Branching on symmetry in a 2-RDM bound: 5 electrons in 6 orbitals of Al₃ as a chain with spacing 2.55 Å and an angle of 65°

Al₃, as a chain with spacing 2.55 Å and an angle of 65°. We keep 5 electrons in 6 delocalized ROHF/cc-pVDZ orbitals of the doublet, named by their main parts, and freeze the other 34. Filled in the mean field: 1 = σ(Al1–Al2) + σ(Al2–Al3), 2 = σ(Al1–Al2) − σ(Al2–Al3). Half filled: 3 = σ(Al1–Al2–Al3). Empty: 4 = p(Al2), 5 = σ*(Al1–Al2) + σ*(Al2–Al3), 6 = σ*(Al1–Al2) − σ*(Al2–Al3).

H = Σ h_pq E_pq + ½ Σ (pq|rs)(E_pq E_rs − δ_qr E_ps), where E_pq = a_p†a_q + b_p†b_q, and a and b annihilate up and down electrons. Our bounds are for this finite model, defined by these rounded integrals, with h_pq = h_qp, (pq|rs) = (qp|rs) = (rs|pq) and all others zero. All energies are in millihartree.
h11 = −1543, h22 = −1270, h33 = −1115, h44 = −1193, h55 = −942, h66 = −957, h13 = −47, h16 = 157, h25 = 52, h36 = 91
(11|11) = 336, (11|22) = 293, (11|33) = 238, (11|44) = 306, (11|55) = 262, (11|66) = 279, (22|22) = 285, (22|33) = 222, (22|44) = 255, (22|55) = 250, (22|66) = 249, (33|33) = 229, (33|44) = 208, (33|55) = 221, (33|66) = 226, (44|44) = 324, (44|55) = 232, (44|66) = 248, (55|55) = 242, (55|66) = 234, (66|66) = 256
(12|12) = 67, (13|13) = 36, (14|14) = 58, (15|15) = 25, (16|16) = 39, (23|23) = 11, (24|24) = 12, (25|25) = 46, (26|26) = 16, (34|34) = 9, (35|35) = 21, (36|36) = 26, (45|45) = 8, (46|46) = 17, (56|56) = 29
(11|13) = 5, (11|16) = −56, (11|25) = −31, (11|36) = −32, (22|13) = 7, (22|16) = −37, (22|25) = −14, (22|36) = −19, (33|13) = 22, (33|16) = −16, (33|25) = 10, (33|36) = 2, (44|13) = −16, (44|16) = −49, (44|25) = −42, (44|36) = −34, (55|13) = 6, (55|16) = −20, (55|25) = −6, (55|36) = −7, (66|13) = 18, (66|16) = −40, (66|25) = −4, (66|36) = −15
(12|15) = −14, (12|23) = −5, (12|26) = 4, (12|35) = 24, (12|56) = 27, (13|16) = −12, (13|25) = 28, (13|36) = 14, (14|34) = −13, (14|46) = −21, (15|23) = 12, (15|26) = 9, (15|35) = −5, (15|56) = 8, (16|25) = 13, (16|36) = 11, (23|35) = 1, (23|56) = 6, (24|45) = −8, (25|36) = 21, (26|35) = 8, (26|56) = 10, (34|46) = −1, (35|56) = 14

We want a narrow window on the energy E of the lowest doublet. Does symmetry help more than further positivity conditions? The variational 2-RDM (two-electron reduced density matrix) lower bound, or bootstrap, is a semidefinite program. Its unknowns are the one- and two-body moments (expectation values), and it minimizes ⟨H⟩ under conditions that the true state meets. The moments that it finds, the minimizer, need not be those of any state. They can be taken real, and averaged over spin rotations and the changes of orbitals' signs that leave H unchanged. For an open shell, averaging over rotations makes the program smaller but the bound weaker. We start with the sum rules ⟨N⟩ = 5, ⟨E_pq N⟩ = 5⟨E_pq⟩ and ⟨S²⟩ = ¾, and with ⟨O†O⟩ ≥ 0 for every O that removes two electrons (the P condition), adds two (Q) or moves one (G). Our plan from the start is to branch on a symmetry. In the first step we compare that with some cheap conditions, and then we set a target for the gap. At each later step we try further conditions, going on to larger ones, up to a limit, if none gains much. We shortlist them by their results, and from that list keep the cheapest that meets the target, or else the cheapest that gains at least three quarters as much as the best.

For orbital 1, say, α1 = a1†a1, β1 = b1†b1, α1′ = 1 − α1, n1 = E11, m1 = 2 − n1, q1 = n1 − 1, S1 is its spin, and z1, s1 and d1 project on zero, single and double occupation. A configuration lists the number of electrons in each orbital. The upper bound comes from a trial state, here the lowest doublet eigenvector, at −4225.751. Its main configurations, with their weights rounded down, are 221000 97.3%, 021200 0.83%, 201020 0.58%, 112010 0.31%, 120200 0.15%, 210011 0.15%. Numbers are computed in floating point unless they are called proved. Proved bounds are rounded outwards. Unproved energies and gains can be off by 1 in their last digit, as we round them so that they add up. Working uses the printed numbers, an expectation value given without working uses the unrounded moments, and a 0 may be a small number rounded.

Step 1. P, Q and G give −4233.041, which leaves a gap of 7.290. We show a few of the moments, rounded, in units of 10⁻⁴. We mostly pick ones that differ a lot from the trial state's, or that a test below depends on.
moment | meaning | trial state | minimizer
m2 | holes in orbital 2 | 198 | 739
q3 | excess electrons in σ(Al1–Al2–Al3) | 1 | 351
s3 | σ(Al1–Al2–Al3) singly occupied | 9928 | 9642
m1m2 | holes in orbital 1 times holes in orbital 2 | 48 | 632
E21² | a pair from orbital 1 to orbital 2 | 85 | 132
E41² | a pair from orbital 1 to p(Al2) | −1824 | −2203
E51E32 | electrons from orbital 1 to orbital 5 and from orbital 2 to σ(Al1–Al2–Al3) | 26 | −641
Against the trial state, the minimizer changes the terms of H that move no electrons by +8.93. Among the others, it saves most on moving two electrons from orbitals 1 and 2 to σ(Al1–Al2–Al3) and orbital 5 (−4.28), then a pair from orbital 1 to p(Al2) (−2.20), then a pair from orbital 1 to orbital 6 (−1.70).

To find the numbered tests, we scan thousands of simple inequalities at the minimizer, and pick a few that it breaks, favouring short ones with a large estimated gain.

(1) An orbital that is empty or doubly occupied acts as a spin ½ (Anderson's pseudospin), which adding a pair flips. W = ¼[(n1 − 1)(n2 − 1) + (E12² + E21²)] is a product of the pseudospins of orbitals 1 and 2. It is ¼ or −¾ if neither is singly occupied, and otherwise 0. So W ≤ ¼(1 − s2).
⟨¼(1 − s2) − W⟩ = ⟨¼ m1 + ½ z2 − ¼ m1m2 − ½ E21²⟩ = ¼(397) + ½(88) − ¼(632) − ½(132) ≈ −81, which is impossible. The trial state gives 51. Mixing in 81/132 ≈ 61% of the trial state would repair it, so alone it can close at most that much of the gap.

Erdahl's T1 condition is ⟨O†O + OO†⟩ ≥ 0 for any sum O of products of three annihilators. The three-body terms cancel. T2 is like T1, but for products of a creator followed by two annihilators. Braces limit O to some orbitals. Three sets in braces give the orbitals for each of O's three factors. Doublet or quartet limits O to that spin.
A condition's cost is its number of Lagrange multipliers: one for an equation or inequality, and r(r + 1)/2 for each spin block with r rows, which makes 2034 for P, Q and G. Its least eigenvalue is that of its matrix at the current minimizer, in the moments' units, with a row for each distinct product of operators. Its gain is the rise in the bound when we add it and solve again.
To search for good orbitals for a type of condition, we estimate the gains of many choices, solve with up to three of the most promising, and list the best. Other candidates may just take the orbitals of a numbered test. In all we solve with 8 conditions, and list 5.
condition | cost | least eigenvalue | gain
(1) alone | 1 | – | 0.214
T1 on {2,4,5} | 37 | −99 | 0.151
doublet T2 on {1,2}†{1,2}{1,2,3} | 136 | −101 | 0.234
quartet T1 | 210 | −18 | 0.094
T2 on {1,3}†{2,5}{1,3,6} | 378 | −140 | 1.951

Now consider symmetry. Every term of H changes the number of electrons in {4}, {2,5} or {1,3,6} by an even amount, so an eigenstate can be taken to have a definite parity there, which is that of the number of singly occupied orbitals.
{4} is even in the trial state, which requires −s4 = 0. The minimizer has ⟨−s4⟩ = −16, which shows that it mixes in the other parity.
{2,5} is even in the trial state, which requires −s2 + s5 = 0. The minimizer has ⟨−s2 + s5⟩ = −563 + 50 = −513, which shows that it mixes in the other parity.
{1,3,6} is odd in the trial state, which requires four inequalities. The minimizer does worst on −1 + s1 + s3 + s6 ≥ 0, with ⟨−1 + s1 + s3 + s6⟩ = −10000 + 34 + 9642 + 15 = −309, which shows that it mixes in the other parity.

We can ask that a few orbitals have a positive reduced density matrix, with only the electron numbers and spins that the other orbitals can complete. Its higher moments are new unknowns, shared with any other condition on those orbitals.
We can add the density matrix of such a set with both parities, or branch: solve once with only its even states and once with only its odd ones, and take the lower of the two bounds.
orbitals | both parities | even | odd | gain
{4} | −4233.041 | −4233.008 | −4162.512 | 0.033
{2,5} | −4233.010 | −4232.461 | −4213.903 | 0.580
{1,3,6} | −4232.163 | −4214.128 | −4231.441 | 1.600
As planned, we branch. Going by the table, we pick {1,3,6}, which gains less than the best of the conditions above, even though we put a low cap on their cost. The density matrix with both parities already gives 0.878 of that gain. Adding all of T1 instead would gain 3.192 at a cost of 2695. The even branch is already above the trial state, so only the odd one needs more work, and its gap is 5.690. We set a target of 1.5. From now on, a density matrix keeps only the states that can occur in that branch.

Step 2.
moment | meaning | trial state | minimizer
z1 | orbital 1 empty | 106 | 165
m1m2 | holes in orbital 1 times holes in orbital 2 | 48 | 481
m1n4 | holes in orbital 1 times electrons in p(Al2) | 373 | 557
m2n4 | holes in orbital 2 times electrons in p(Al2) | 24 | 452
E51E32 | electrons from orbital 1 to orbital 5 and from orbital 2 to σ(Al1–Al2–Al3) | 26 | −509

(2) This tests the amplitude for moving two electrons from orbitals 1 and 2 to σ(Al1–Al2–Al3) and orbital 5 with the T2 operators u = b1†a1a5, v = b1†a2a3 and w = b3†a1a2, writing (u,v) for ⟨u†v + vu†⟩.
(u,u) = ⟨α1β1′α5 + α1′β1α5′⟩ = ⟨α1′ − α1′β1′ − α1′α5 + β1′α5⟩ = 185 − 165 − 99 + 103 = 24
(v,v) = ⟨β1′α2α3 + β1α2′α3′⟩ = ⟨α2′ − β1′α2′ + β1′α3 − α2′α3⟩ = 205 − 132 + 88 − 96 = 65
(w,w) = ⟨α1α2β3′ + α1′α2′β3⟩ = ⟨1 − α1′ − α2′ − β3 + α1′α2′ + α1′β3 + α2′β3⟩ = 10000 − 185 − 205 − 4993 + 108 + 88 + 101 = 4914
(u,v) = ⟨a1†a5†a3a2⟩ = −55
(u,w) = ⟨−a5†b3†b1a2⟩ = 457
(v,w) = ⟨a3†b3†b1a1⟩ = −1
For O = 12u + 6v − w, (O,O) = 144(24) + 36(65) + 4914 + 144(−55) − 24(457) − 12(−1) = −8166, which is impossible. The trial state gives 5909. So alone it can close at most 8166/14075 ≈ 58% of the gap.

(3) This tests the amplitude for moving two electrons from orbitals 1 and 2 to σ(Al1–Al2–Al3) and orbital 5 with the T1 operators u = a3b3a5, v = a1b2a3 and w = b1a2a3.
(u,u) = ⟨α3β3α5 + α3′β3′α5′⟩ = ⟨1 − α3 − β3 − α5 + α3β3 + α3α5 + β3α5⟩ = 10000 − 4993 − 4993 − 150 + 19 + 49 + 78 = 10
(v,v) = ⟨α1β2α3 + α1′β2′α3′⟩ = ⟨α3 + α1′β2′ − α1′α3 − β2′α3⟩ = 4993 + 132 − 92 − 101 = 4932
(w,w) = ⟨β1α2α3 + β1′α2′α3′⟩ = ⟨α3 + β1′α2′ − β1′α3 − α2′α3⟩ = 4993 + 132 − 88 − 96 = 4941
(u,v) = ⟨−a5†b3†b2a1⟩ = 356
(u,w) = ⟨a5†b3†b1a2⟩ = −457
(v,w) = ⟨−a1†b2†b1a2⟩ = −24
For O = 12u − v + w, (O,O) = 144(10) + 4932 + 4941 − 24(356) + 24(−457) − 2(−24) = −8151, which is impossible. The trial state gives 7963.

(4) X = n4 + n6 − m1, the electrons in orbitals 1, 4 and 6 less 2, takes integer values, so X² ≥ X.
⟨X⟩ = ⟨n4 + n6 − m1⟩ = 362 + 131 − 369 = 124
⟨X²⟩ = ⟨m1 + n4 + n6 + 2 z1 + 2 d4 + 2 d6 − 2 m1n4 − 2 m1n6 + 2 n4n6⟩ = 369 + 362 + 131 + 2(165) + 2(137) + 2(48) − 2(557) − 2(227) + 2(27) = 48
⟨½X(X − 1)⟩ = ½(48) − ½(124) = −38, which is impossible. The trial state gives 60.

A triangle inequality says that the probabilities of an occupation pattern on three spin orbitals and of its opposite have a nonnegative sum. A density matrix has a row for each allowed state. Higher moments are chosen to make the least eigenvalue as large as possible, even where kept conditions share them.
We solve with 20 conditions, and list 12.
condition | cost | least eigenvalue | gain
(2) alone | 1 | – | 0.466
(3) with any coefficients | 6 | −57 | 0.112
T1 on {3}{1,3}{2,5} | 24 | −63 | 0.387
density matrix of {1,4,6} | 101 | −1.0 | 0.116
density matrices of {1,2,3}, {1,2,4} and {1,2,5} | 299 | −9.1 | 1.171
doublet T1 on {1,3}{1,3,6}{2,4,5} | 300 | −70 | 1.227
quartet T2 on {1,2,3,5} | 300 | −67 | 1.097
T2 on {1,3}†{1,2}{2,3,5} | 308 | −50 | 0.974
T2 on {1,3}†{2,5}{1,3,6} | 378 | −118 | 1.923
T2 on {1,2,4} | 423 | −91 | 0.342
all triangle inequalities | 440 | −8.7 | 0.046
T1 on {2,3}{1,2,3,5}{2,3,5,6} | 451 | −75 | 1.305
We keep T2 on {1,3}†{2,5}{1,3,6}, and the gap falls to 3.767.

Step 3.
moment | meaning | trial state | minimizer
d4 | p(Al2) doubly occupied | 106 | 143
m2n4 | holes in orbital 2 times electrons in p(Al2) | 24 | 340
S3·S4 | spin correlation of σ(Al1–Al2–Al3) and p(Al2) | 0 | −91
E61² | a pair from orbital 1 to orbital 6 | −732 | −961
E31E52 | electrons from orbital 1 to σ(Al1–Al2–Al3) and from orbital 2 to orbital 5 | −690 | −902

(5) The spin of σ(Al1–Al2–Al3) can couple to p(Al2) only while that holds one electron, and S3·S4 is −¾ in a singlet and ¼ in a triplet. So S3·S4 ≥ −¾ s4.
⟨¾ s4 + S3·S4⟩ = ¾(69) + (−91) ≈ −39, which is impossible. The trial state gives 0.

We solve with 24 conditions, and list 11.
condition | cost | least eigenvalue | gain
(5) for every choice of orbitals | 30 | – | 0.019
quartet T2 on {2,5,6} | 45 | −8.7 | 0.099
density matrix of {1,3,4} | 101 | −4.3 | 0.207
density matrices of {1,3,4}, {1,5,6} and {2,5,6} | 301 | −4.3 | 0.395
density matrices of {1,2,3}, {1,3,4}, {1,5,6} and {2,5,6} | 402 | −4.3 | 0.450
T2 on {2,5,6} | 423 | −8.7 | 0.109
T1 on {2,3}{1,3,6}{1,2,3,5} | 423 | −36 | 0.388
T1 on {2,3}{1,2,3,5}{2,3,5,6} | 451 | −41 | 0.433
T2 on {1,3,5,6}†{2,3}{5,6} | 664 | −32 | 0.489
density matrix of {1,2,3,5} | 677 | −2.3 | 1.309
T1 on {1,2,3,5,6} | 875 | −49 | 0.807
We keep the density matrix of {1,2,3,5}, and the gap falls to 2.458.

Step 4.
moment | meaning | trial state | minimizer
d6 | orbital 6 doubly occupied | 21 | 38
m2 | holes in orbital 2 | 198 | 281
m1m2 | holes in orbital 1 times holes in orbital 2 | 48 | 174
S5·S6 | spin correlation of orbital 5 and orbital 6 | −16 | −36
E52E63 | electrons from orbital 2 to orbital 5 and from σ(Al1–Al2–Al3) to orbital 6 | −484 | −668
Against the trial state, the minimizer changes the terms of H that move no electrons by +3.41. Among the others, it saves most on moving two electrons from orbital 2 and σ(Al1–Al2–Al3) to orbitals 5 and 6 (−0.90), then a pair from orbital 1 to orbital 6 (−0.74), then an electron from orbital 1 to orbital 6 (−0.62).

(6) W = 2 S5·S6 + S3·S6 vanishes unless orbital 6 has an unpaired electron. If only orbital 5 has one too, W ≥ −3/2, and if only 3 has, W ≥ −¾. If both have, W is ¾ in the quartet and −¾ ± ½√3 in the doublets. So, rounding down, W ≥ −(13/8) s6.
⟨(13/8) s6 + 2 S5·S6 + S3·S6⟩ = (13/8)(38) + 2(−36) + (−10) = −20.25, which is impossible. The trial state gives 28.3.

(7) X = α2′ + β5 + β6 − α5 − α6 takes integer values, so X(X − 1) ≥ 0.
⟨½X(X − 1)⟩ = ⟨α5 + α6 − α2′α5 + α2′β5 − α2′α6 + α2′β6 − α5β5 + α5α6 − β5α6 − α5β6 + β5β6 − α6β6⟩ = 114 + 57 − 102 + 80 − 29 + 35 − 76 + 6 − 31 − 31 + 6 − 38 = −9, which is impossible. The trial state gives 14.4. So alone it can close at most 9/23.4 ≈ 38% of the gap.

We solve with 23 conditions, and list 12. From a long list like this one we also drop some at random, but never the best of all.
condition | cost | least eigenvalue | gain
(7) alone | 1 | – | 0.039
T2 on {5,6} | 39 | −5.0 | 0.034
density matrix of {2,5,6} | 99 | −0.47 | 0.075
density matrix of {3,5,6} | 101 | −0.46 | 0.103
(6) for every choice of orbitals | 120 | – | 0.054
doublet T1 on {2,5}{1,3,6}{1,3,6} | 171 | −25 | 0.295
density matrix of {1,3,5,6} | 232 | −0.92 | 0.709
quartet T2 on {2,3,5,6} | 300 | −15 | 0.182
T1 on {1,2,3,5,6} | 875 | −26 | 0.365
T2 on {5,6}†{1,3,6}{1,2,3,5} | 991 | −19 | 0.303
quartet T2 on {1,2,3,5,6} | 1275 | −23 | 0.672
all of T1 | 2695 | −27 | 0.621
We keep the density matrix of {1,3,5,6}, and the gap falls to 1.749.

Step 5.
moment | meaning | trial state | minimizer
d4 | p(Al2) doubly occupied | 106 | 121
m2 | holes in orbital 2 | 198 | 273
m2n4 | holes in orbital 2 times electrons in p(Al2) | 24 | 141
E41E64 | electrons from orbital 1 to p(Al2) and from p(Al2) to orbital 6 | 0 | 24
E52E63 | electrons from orbital 2 to orbital 5 and from σ(Al1–Al2–Al3) to orbital 6 | −484 | −741

(8) This tests the amplitude for moving an electron from orbital 1 to orbital 6 with the T2 operators u = b4†a4b6, v = b4†b1a4, w = α4a1 and x = β4a1.
(u,u) = ⟨α4β4′β6 + α4′β4β6′⟩ = ⟨β4 − α4β4 + α4β6 − β4β6⟩ = 129 − 121 + 18 − 25 = 1
(v,v) = ⟨β1α4β4′ + β1′α4′β4⟩ = ⟨α4 − β1′α4 + β1′β4 − α4β4⟩ = 129 − 112 + 110 − 121 = 6
(w,w) = ⟨α1α4 + α1′α4⟩ = ⟨α4⟩ = 129
(x,x) = ⟨α1β4 + α1′β4⟩ = ⟨β4⟩ = 129
(u,v) = ⟨−b6†b1α4 + b6†b1β4⟩ = −0 + (−6) = −6
(u,w) = ⟨a4†b6†b4a1⟩ = 6
(u,x) = ⟨−a4†b6†b4a1⟩ = −6
(v,w) = ⟨−a1†b4†b1a4⟩ = 2
(v,x) = ⟨a1†b4†b1a4⟩ = −2
(w,x) = ⟨α4β4⟩ = 121
For O = 2u + v − w + x, (O,O) = 4(1) + 6 + 129 + 129 + 4(−6) − 4(6) + 4(−6) − 2(2) + 2(−2) − 2(121) = −54, which is impossible. The trial state gives 0.

We solve with 8 conditions, and list 6.
condition | cost | least eigenvalue | gain
T2 on {4}†{4}{1,6} | 13 | −14 | 0.036
density matrices of {1,3,4}, {1,4,6}, {3,4,6} and {4,5,6} | 402 | −1.7 | 0.262
T2 on {1,4,6} | 423 | −17 | 0.038
quartet T2 on {1,2,3,5,6} | 1275 | −13 | 0.395
T2 on {1,3,4,6} | 2380 | −19 | 0.118
doublet T1 | 2485 | −25 | 0.464
We keep the density matrices of {1,3,4}, {1,4,6}, {3,4,6} and {4,5,6}, and the gap falls to 1.487.

T2′ extends T2 by letting each of its two squares add its own single annihilators, on any of the same orbitals, to O.
That meets the target. Without branching, the same additions and the density matrix of {1,3,6} with both parities would leave 1.609. For comparison, the odd branch would leave 2.412 with all of T1 at a cost of 2695, or 0.152 with all of T2′ at a cost of 30201.

For the member of the multiplet with Sz = S, which S₊ annihilates, instead of the average over rotations, P, Q and G alone would cost 5772 and leave an energy gap of 4.089.

For the conditions that we kept, the Lagrange multipliers write H as a constant plus terms with nonnegative expectation values (a sum-of-squares certificate, too long to print). Rounding them and the trial state, checking in exact arithmetic and rounding the result outwards proves that the even branch is at least −4214.129, and that −4227.238 ≤ E ≤ −4225.751.
Evaluating the certificate in the trial state shows where the remaining gap is, rounded so as to add up: 0.305 in P, 0.098 in Q, 0.444 in G, 0.140 in T2 on {1,3}†{2,5}{1,3,6}, 0.222 in the density matrix of {1,2,3,5}, 0.167 in the density matrix of {1,3,5,6} and 0.111 in the density matrices of {1,3,4}, {1,4,6}, {3,4,6} and {4,5,6}. The other condition has under 0.001.